Exactly solvable pieces for the mixed-spin (3/2, 2) Heisenberg model on the pendant-spin lonsdaleite lattice, J = (3/4, 1, 1/2)

Spins 3/2 (A sites) and 2 (B sites) sit on the infinite lonsdaleite lattice with one extra site hanging from every site. Its 3D cell has eight sites (A1 to A4, B1 to B4), and A2(−1,0,0) is A2 shifted by (−1,0,0) cells. Each cell's twelve bonds form three symmetry classes:
class 1, J₁ = 3/4: A1–A2, A1–A2(−1,0,0), A1–A2(0,1,0), A3–A4, A3–A4(−1,0,0), A3–A4(0,1,0) (making sheets)
class 2, J₂ = 1: A1–A3, A2–A4(0,0,−1) (making dimers)
class 3, J₃ = 1/2: A1–B1, A2–B3, A3–B4, A4–B2 (to the pendant sites, making dimers)
H = Σ J Sᵢ·Sⱼ counts each bond once, with ħ = 1. Bound the ground-state energy per site, e.

Decimal bounds are rounded outwards (lower ones down, upper ones up). Gaps and percentages come from the printed numbers.

Let cₖ be the mean of ⟨S·S⟩ over class k. The classes have 3/4, 1/4 and 1/2 bonds per site, so e = (9/16)c₁ + (1/4)c₂ + (1/4)c₃. An operator inequality on a small piece, averaged over its symmetry copies, constrains c₁, c₂ and c₃ in any state. Minimizing e under such constraints gives a lower bound. A piece's sites are numbered as listed, and a sum of spins shares its letter with its quantum number.

Single bonds allow −15/4 ≤ c₁, c₂ ≤ 9/4 for spins 3/2 and 3/2 and −9/2 ≤ c₃ ≤ 3 for spins 3/2 and 2, so e ≥ −267/64, with the optimum c = (−15/4, −15/4, −9/2).

Stars.
(a) On the four-arm star {A1, A2, A3, A2(−1,0,0), B1}, K = S₂+S₃+S₄+S₅ and T = S₁+K give S₁·K = (1/2)T(T+1) − (1/2)K(K+1) − 15/8, with minimum −45/4 at (K, T) = (13/2, 5) (next −39/4 at (11/2, 4), then −33/4 at (9/2, 3)). Its bonds 1–2, 1–4 (class 1), 1–3 (class 2) and 1–5 (class 3) give 2c₁ + c₂ + c₃ ≥ −45/4, which the last optimum's −63/4 violates.
(b) On the five-arm star {A1, A2, A3, A2(−1,0,0), A2(0,1,0), B1}, K = S₂+…+S₆ and T = S₁+K give S₁·K = (1/2)T(T+1) − (1/2)K(K+1) − 15/8, with minimum −27/2 at (K, T) = (8, 13/2) (next −12 at (7, 11/2), then −21/2 at (6, 9/2)). Its bonds 1–2, 1–4, 1–5 (class 1), 1–3 (class 2) and 1–6 (class 3) give 3c₁ + c₂ + c₃ ≥ −27/2, which the last optimum's −39/2 violates.
By (a) and (b), e = (3/16)(2c₁ + c₂ + c₃) + (1/16)(3c₁ + c₂ + c₃) ≥ −135/64 − 27/32 = −189/64, now at c = (−9/4, −9/4, −9/2).

Trial states give upper bounds.
Put A2, A3, B1 and B2 down and A1, A4, B3 and B4 up in every cell. Then 6 of 6, 2 of 2 and 4 of 4 bonds are antiparallel, so c = (−9/4, −9/4, −3) and e ≤ −165/64 < −2.5781.
On each antiparallel bond, with i up and j down, now apply exp(−2iθ SˣᵢSʸⱼ), and write s = sin θ, u = cos θ. These gates commute, and a partner of spin S shortens a site's mean spin by u^(2S). Summing 2S over a site's partners gives m = 16 (A1, A2, A3, A4) and 3 (B1, B2, B3, B4). With g = uᵐ⁻¹, a gated bond's ⟨S·S⟩ is multiplied by gᵢgⱼ + s(gᵢ + gⱼ):
  c₁ = −(9/4)u³⁰ − (9/2)su¹⁵
  c₂ = −(9/4)u³⁰ − (9/2)su¹⁵
  c₃ = −3u¹⁷ − 3su² − 3su¹⁵
At s = 0.07, c ≈ (−2.3938, −2.3938, −3.2887) and e ≤ −2.7671.

Each row keeps the pieces above it, except in the last column. Gaps run from the exact fractions above to the −2.7671 of the gated state, relative to its magnitude.
pieces added | inequalities kept for these pieces (the strongest for each left side) | e ≥ | gap | e ≥ from these and single bonds
single bonds | 6 | −4.1719 | 51% | −4.1719
stars | 11 | −2.9532 | 6.7% | −2.9532
Of the inequalities kept in all rows together, nine aren't printed above, as no bound in the table needs them.

So −2.9532 ≤ e ≤ −2.7671. The gated state leaves slack 0.7799 in (a) and 0.6361 in (b). Multiplied by 3/16 and 1/16, that is 79% and 21% of the gap of 0.1861. With e ≤ −2.7671, the inequalities above force −3.243 ≤ c₁ ≤ −1.252; c₂ ≤ 0.727; c₃ ≤ −0.023.

Varying J₃ alone also uses:
  3c₁ + c₂ ≥ −21/2, from equal weights on the four-arm star {A1, A2, A3, A2(−1,0,0), A2(0,1,0)}
The bound is then a broken line:
J₃ | optimal c | e ≥
0 to 1/2 | (−9/4, −15/4, −3) | −141/64 − (3/2)J₃
1/2 to 2 | (−9/4, −9/4, −9/2) | −117/64 − (9/4)J₃